Self-gravitating matter in 3D: 8 fermions (5 up, 3 down)

In the 3D continuum, with ħ = G = m = 1, 8 fermions (5 up, 3 down) have H = Σ pᵢ²/2 − Σ 1/rᵢⱼ, with 28 pairs. Bound the lowest energy E at zero total momentum.

Final and intermediate bounds are rounded outwards (lower ones down, upper ones up). Gaps come from the printed bounds.

1. Pairs. Since Σ pᵢ² = Σ (pᵢ − pⱼ)²/8, H is 1/4 of a sum over pairs of −∇² − 4/r, whose lowest even and odd levels are −4 and −1. Ignoring the Pauli principle, E ≥ −7·4 = −28.
The swaps of internal states sum to at least the total content (column − row) of the Young diagram with rows 5, 3, which is 10 + 0 = 10. So on average at least 19 pairs are odd in space, and E ≥ −(1/4)(9·4 + 19) = −13.75.

2. Each particle as a nucleus. Following Lévy-Leblond, H = Σᵢ Σⱼ (pⱼ²/14 − 1/(2rᵢⱼ)) over j ≠ i. For each i the other 7 are independent fermions with levels −7/(8n²), where n = 1, 2, 3, … has 1, 4, 9, … orbitals.
For eight choices of i they fill the shells as 2, 5, and Σ 1/n² = 2 + 5/4 = 13/4.
So E ≥ −(7/8)·(8·(13/4)) = −22.75.

3. A determinant. Fill the unit oscillator's orbitals, labelled by Cartesian quanta: (0,0,0) (1,0,0) (0,1,0) (0,0,1) (2,0,0) for spin up; (0,0,0) (1,0,0) (0,1,0) for spin down. The pair distribution follows from the form factors ⟨a|e^(ik·r)|b⟩, quoted without e^(−x/2), where x = k²/2. Each mode contributes the Laguerre polynomial Lₙ(y) on the diagonal, and the squared modulus (m!/n!)y^(n−m)[Lₘ^(n−m)(y)]² between m < n quanta, with y half the square of that component of k. The squared form factors between different orbitals average to x/3 for (0,0,0)(1,0,0), (0,0,0)(0,1,0), (0,0,0)(0,0,1); x²/10 for (0,0,0)(2,0,0); x²/15 for (1,0,0)(0,1,0), (1,0,0)(0,0,1), (0,1,0)(0,0,1); 2x/3 − 0.4x² + x³/14 for (1,0,0)(2,0,0); x³/70 for (0,1,0)(2,0,0), (0,0,1)(2,0,0).
Averaged over directions, the square of the diagonal form factors' sum is 64 − 112x/3 + 23x²/3 − 23x³/35 + x⁴/36.
Exchange removes the sum of all squared moduli, 5 + 1.4x² − 3x³/35 + x⁴/36 (spin up) and 3 + 8x²/15 (spin down).
Halving the rest, Σ⟨e^(ik·rᵢⱼ)⟩ = (28 − 56x/3 + 43x²/15 − 2x³/7)e^(−x). By Fourier transformation, xʲe^(−x) adds to ⟨rˢ⟩ the Gaussian's value times (−s/2)(1 − s/2)…(j − 1 − s/2).
In Σ⟨1/rᵢⱼ⟩ the powers of x count as 1, 1/2, 3/4, 15/8 times √(2/π), which gives (28 − 28/3 + 2.15 − 15/28)·√(2/π) ≥ 16.181.
No particle can lose a quantum, so the centre of mass is in its ground state, and the relative motion has the oscillator energy 7 + 21/2 = 35/2, half of it kinetic.
The best dilation gives E ≤ −16.181²/35 ≤ −7.48. Jensen's inequality with Σ⟨rᵢⱼ²⟩ = 140 would have given only −28³/(140·35) = −4.48.

Result: −13.75 ≤ E ≤ −7.48. Relative to the trial state's total binding, 7.48, the gaps are 274% (pairs), 83.8% (even and odd pairs) and 204% (Lévy-Leblond). As bosons in one Gaussian, the 8 would reach −(28·√(2/π))²/21 ≤ −23.76, so the Pauli principle costs at least 10.01.

Second case. With ħ = G = m = 1, 8 fermions (4 up, 4 down) have H = Σ pᵢ²/2 − Σ 1/rᵢⱼ, with 28 pairs.

1. Pairs. Since Σ pᵢ² = Σ (pᵢ − pⱼ)²/8, H is 1/4 of a sum over pairs of −∇² − 4/r, whose lowest even and odd levels are −4 and −1. Ignoring the Pauli principle, E ≥ −7·4 = −28.
The swaps of internal states sum to at least the total content (column − row) of the Young diagram with rows 4, 4, which is 6 + 2 = 8. So on average at least 18 pairs are odd in space, and E ≥ −(1/4)(10·4 + 18) = −14.5.

2. Each particle as a nucleus. As in the last case.

3. A determinant. Fill the unit oscillator's orbitals, labelled by Cartesian quanta: (0,0,0) (1,0,0) (0,1,0) (0,0,1) for both spins. The squared form factors between different orbitals average to x/3 for (0,0,0)(1,0,0), (0,0,0)(0,1,0), (0,0,0)(0,0,1); x²/15 for (1,0,0)(0,1,0), (1,0,0)(0,0,1), (0,1,0)(0,0,1).
Averaged over directions, the square of the diagonal form factors' sum is 64 − 32x + 4x².
Exchange removes the sum of all squared moduli, 4 + x² (each spin).
Halving the rest, Σ⟨e^(ik·rᵢⱼ)⟩ = (28 − 16x + x²)e^(−x).
In Σ⟨1/rᵢⱼ⟩ the powers of x count as 1, 1/2, 3/4 times √(2/π), which gives (28 − 8 + 3/4)·√(2/π) ≥ 16.556.
No particle can lose a quantum, so the centre of mass is in its ground state, and the relative motion has the oscillator energy 6 + 21/2 = 33/2, half of it kinetic.
The best dilation gives E ≤ −16.556²/33 ≤ −8.30. Jensen's inequality with Σ⟨rᵢⱼ²⟩ = 132 would have given only −28³/(132·33) ≤ −5.03.

Result: −14.5 ≤ E ≤ −8.30. Relative to the trial state's total binding, 8.30, the gaps are 237% (pairs), 74.7% (even and odd pairs) and 174% (Lévy-Leblond). As bosons in one Gaussian, the 8 would reach −(28·√(2/π))²/21 ≤ −23.76, so the Pauli principle costs at least 9.26.

Third case. With ħ = G = m = 1, 8 fermions with 3, 3 and 2 in three internal states have H = Σ pᵢ²/2 − Σ 1/rᵢⱼ, with 28 pairs.

1. Pairs. Since Σ pᵢ² = Σ (pᵢ − pⱼ)²/8, H is 1/4 of a sum over pairs of −∇² − 4/r, whose lowest even and odd levels are −4 and −1. Ignoring the Pauli principle, E ≥ −7·4 = −28.
The swaps of internal states sum to at least the total content (column − row) of the Young diagram with rows 3, 3, 2, which is 3 + 0 − 3 = 0. So on average at least 14 pairs are odd in space, and E ≥ −(1/4)(14·4 + 14) = −17.5.

2. Each particle as a nucleus. Following Lévy-Leblond, H = Σᵢ Σⱼ (pⱼ²/14 − 1/(2rᵢⱼ)) over j ≠ i. For each i the other 7 are independent fermions with levels −7/(8n²), where n = 1, 2, 3, … has 1, 4, 9, … orbitals.
For eight choices of i they fill the shells as 3, 4, and Σ 1/n² = 3 + 4/4 = 4.
So E ≥ −(7/8)·(8·4) = −28.

3. A determinant. Fill the unit oscillator's orbitals, labelled by Cartesian quanta: (0,0,0) (1,0,0) (0,1,0) for two internal states; (0,0,0) (1,0,0) for one internal state. The squared form factors between different orbitals average to x/3 for (0,0,0)(1,0,0), (0,0,0)(0,1,0); x²/15 for (1,0,0)(0,1,0).
Averaged over directions, the square of the diagonal form factors' sum is 64 − 80x/3 + 3.4x².
Exchange removes the sum of all squared moduli, 3 + 8x²/15 (each of two internal states) and 2 + x²/5 (one internal state).
Halving the rest, Σ⟨e^(ik·rᵢⱼ)⟩ = (28 − 40x/3 + 16x²/15)e^(−x).
In Σ⟨1/rᵢⱼ⟩ the powers of x count as 1, 1/2, 3/4 times √(2/π), which gives (28 − 20/3 + 0.8)·√(2/π) ≥ 17.659.
No particle can lose a quantum, so the centre of mass is in its ground state, and the relative motion has the oscillator energy 5 + 21/2 = 31/2, half of it kinetic.
The best dilation gives E ≤ −17.659²/31 ≤ −10.05. Jensen's inequality with Σ⟨rᵢⱼ²⟩ = 124 would have given only −28³/(124·31) ≤ −5.71.

Result: −17.5 ≤ E ≤ −10.05. Relative to the trial state's total binding, 10.05, the gaps are 179% (pairs), 74.1% (even and odd pairs) and 179% (Lévy-Leblond). As bosons in one Gaussian, the 8 would reach −(28·√(2/π))²/21 ≤ −23.76, so the Pauli principle costs at least 6.26.